A particle in a polyiamond of 44 triangles

·· ·· ▼A ▲B ·· ▲C ·· ·· ·· ·· ·· ··
·· ▼D ▲E ▼F ▲G ▼H ▲I ▼J ▲K ▼L ·· ··
·· ▲M ▼N ▲O ▼P ▲Q ▼R ▲S ▼T ▲U ▼V ▲W
▲X ▼Y ▲Z ▼a ▲b ▼c ▲d ▼e ▲f ▼g ▲h ··
·· ▲i ▼j ▲k ▼l ▲m ▼n ▲o ▼p ·· ·· ··
·· ·· ·· ·· ·· ·· ▲q ▼r ·· ·· ·· ··

These equilateral triangles of side 1 are joined along their common edges. Bound the lowest eigenvalue λ₁ of the continuum −∇² with hard walls. Then enclose the next levels.

Bounds are rounded outwards (lower ones down, upper ones up), and the tabulated levels μ are rounded down. Gaps and ratios come from the printed bounds.

The area is 11√3, so Faber–Krahn gives λ₁ ≥ 0.9535. Along the three lattice directions, chord lengths ℓ are at most (6, 6, 5) in P; (6, 5, 5) in G; (6, 6, 4) in Q, c and d. Each chord costs at least π²/ℓ², |∇ψ|² is 2/3 of the three squared derivatives' sum, and no triangle, listed or not, has a smaller Σ1/ℓ² than the first, so λ₁ ≥ (2π²/3)(1/36 + 1/36 + 1/25) ≥ 0.6287.

Crouzeix–Raviart functions are linear on each triangle and match only at edge midpoints. Their lowest level μ obeys μu = 16u − 4s, where s sums u over the other edges of an edge's two triangles. By Collatz–Wielandt, the largest s/u for any positive u on the 53 inner edges bounds μ from below:

edge | u | s | s/u ≤
AB | 8 | 27 | 3.375
BF | 27 | 8 + 39 + 54 = 101 | 3.741
CH | 30 | 58 + 54 = 112 | 3.734
DE | 22 | 39 + 42 = 81 | 3.682
EF | 39 | 27 + 22 + 42 + 54 = 145 | 3.718
EN | 42 | 22 + 39 + 34 + 62 = 157 | 3.739
FG | 54 | 27 + 39 + 58 + 76 = 200 | 3.704
GH | 58 | 30 + 54 + 76 + 54 = 214 | 3.690
GP | 76 | 54 + 58 + 81 + 91 = 284 | 3.737
HI | 54 | 30 + 58 + 41 + 71 = 200 | 3.704
IJ | 41 | 54 + 71 + 28 = 153 | 3.732
IR | 71 | 54 + 41 + 90 + 81 = 266 | 3.747
JK | 28 | 41 + 19 + 42 = 102 | 3.643
KL | 19 | 28 + 42 = 70 | 3.685
KT | 42 | 28 + 19 + 65 + 44 = 156 | 3.715
MN | 34 | 42 + 23 + 62 = 127 | 3.736
MY | 23 | 34 + 16 + 36 = 86 | 3.740
NO | 62 | 42 + 34 + 81 + 74 = 231 | 3.726
OP | 81 | 76 + 62 + 74 + 91 = 303 | 3.741
Oa | 74 | 62 + 81 + 59 + 75 = 277 | 3.744
PQ | 91 | 76 + 81 + 90 + 94 = 341 | 3.748
QR | 90 | 71 + 91 + 94 + 81 = 337 | 3.745
Qc | 94 | 91 + 90 + 85 + 86 = 352 | 3.745
RS | 81 | 71 + 90 + 65 + 76 = 302 | 3.729
ST | 65 | 42 + 81 + 76 + 44 = 243 | 3.739
Se | 76 | 81 + 65 + 77 + 61 = 284 | 3.737
TU | 44 | 42 + 65 + 23 + 34 = 164 | 3.728
UV | 23 | 44 + 34 + 7 = 85 | 3.696
Ug | 34 | 44 + 23 + 40 + 20 = 127 | 3.736
VW | 7 | 23 | 3.286
XY | 16 | 23 + 36 = 59 | 3.688
YZ | 36 | 23 + 16 + 59 + 36 = 134 | 3.723
Za | 59 | 74 + 36 + 36 + 75 = 221 | 3.746
Zj | 36 | 36 + 59 + 16 + 23 = 134 | 3.723
ab | 75 | 74 + 59 + 85 + 61 = 279 | 3.720
bc | 85 | 94 + 75 + 61 + 86 = 316 | 3.718
bl | 61 | 75 + 85 + 32 + 35 = 227 | 3.722
cd | 86 | 94 + 85 + 77 + 64 = 320 | 3.721
de | 77 | 76 + 86 + 64 + 61 = 287 | 3.728
dn | 64 | 86 + 77 + 37 + 39 = 239 | 3.735
ef | 61 | 76 + 77 + 40 + 34 = 227 | 3.722
fg | 40 | 34 + 61 + 34 + 20 = 149 | 3.725
fp | 34 | 61 + 40 + 25 = 126 | 3.706
gh | 20 | 34 + 40 = 74 | 3.700
ij | 16 | 36 + 23 = 59 | 3.688
jk | 23 | 36 + 16 + 32 = 84 | 3.653
kl | 32 | 61 + 23 + 35 = 119 | 3.719
lm | 35 | 61 + 32 + 37 = 130 | 3.715
mn | 37 | 64 + 35 + 39 = 138 | 3.730
no | 39 | 64 + 37 + 25 + 19 = 145 | 3.718
op | 25 | 34 + 39 + 19 = 92 | 3.680
or | 19 | 39 + 25 + 6 = 70 | 3.685
qr | 6 | 19 | 3.167

So μ ≥ 16 − 4×341/91 = 92/91, from PQ. Liu's bound 1/λ₁ ≤ 1/μ + (0.1893h)² allows for what such functions miss on triangles of side h. With h = 1 it gives λ₁ ≥ 0.9756. From above, take a continuous piecewise linear ψ with these values on the lattice with h = 1/2, where dots lie on the wall:

         ·   ·   ·       ·
           ·   0   ·   ·   ·
     ·   ·   ·   2   ·   3   ·   ·   ·   ·   ·
       ·   2   5   7   8   8   6   4   2   ·
         ·   6  11  13  14  13  10   6   ·   ·   ·
       ·   6  11  15  18  17  15  11   6   2   0   ·
     ·   4   9  14  18  19  18  14  10   5   ·   ·   ·
   ·   2   6  11  15  17  17  15  11   6   2   ·
 ·   ·   ·   6  10  12  13  13  10   6   ·   ·   ·
       ·   2   4   6   7   7   7   4   ·
     ·   ·   ·   ·   ·   ·   ·   2   ·
                           ·   0   ·
                         ·   ·   ·

With Σψ² = 6433 and Σψψ′ = 17750 over neighbouring pairs, λ₁ ≤ 32(19299 − 17750)/(19299 + 17750) ≤ 1.338. On finer meshes, the same two methods give:

h | edges | μ | lower | upper | gap/upper | time
1/2 | 238 | 1.18448 | 1.172 | 1.327 | 12% | 20 ms
1/4 | 1004 | 1.222 | 1.218 | 1.276 | 4.5% | 30 ms
1/8 | 4120 | 1.236 | 1.235 | 1.258 | 1.8% | 0.1 s
1/16 | 16688 | 1.24272 | 1.2425 | 1.2513 | 0.70% | 2.7 s (also bounding λ₂ to λ₉)

The finest mesh also proves λ₂ ≥ ρ = 2.67. For a normalized trial state u of energy Λ < ρ and a field σ with div σ = −Λu, let η² = ∫|σ − ∇u|². Lehmann–Goerisch gives 1/λ₁ ≤ 1/Λ + ρη²/(Λ²(ρ − Λ)).

degree | triangles | η² | lower | upper Λ | gap/upper | time
2 | 176 | 0.0164 | 1.228 | 1.259 | 2.5% | 30 ms
4 | 176 | 0.0042 | 1.2416 | 1.2495 | 0.63% | 50 ms
2 | 356, graded | 0.00215 | 1.2447 | 1.2488 | 0.33% | 30 ms
4 | 536, graded | 2.0×10⁻⁵ | 1.246864 | 1.246902 | 0.0030% | 0.1 s

With λ₆ ≥ 7.17 and five trial states of degree 4, the matrix form of the same bound gives:

level | Liu, h = 1/16 | lower | upper | upper over λ₁'s
2 | 2.679 | 2.69021 | 2.69037 | 2.16
3 | 3.545 | 3.56015 | 3.56041 | 2.86
4 | 4.879 | 4.90465 | 4.90536 | 3.93
5 | 5.256 | 5.27768 | 5.27828 | 4.23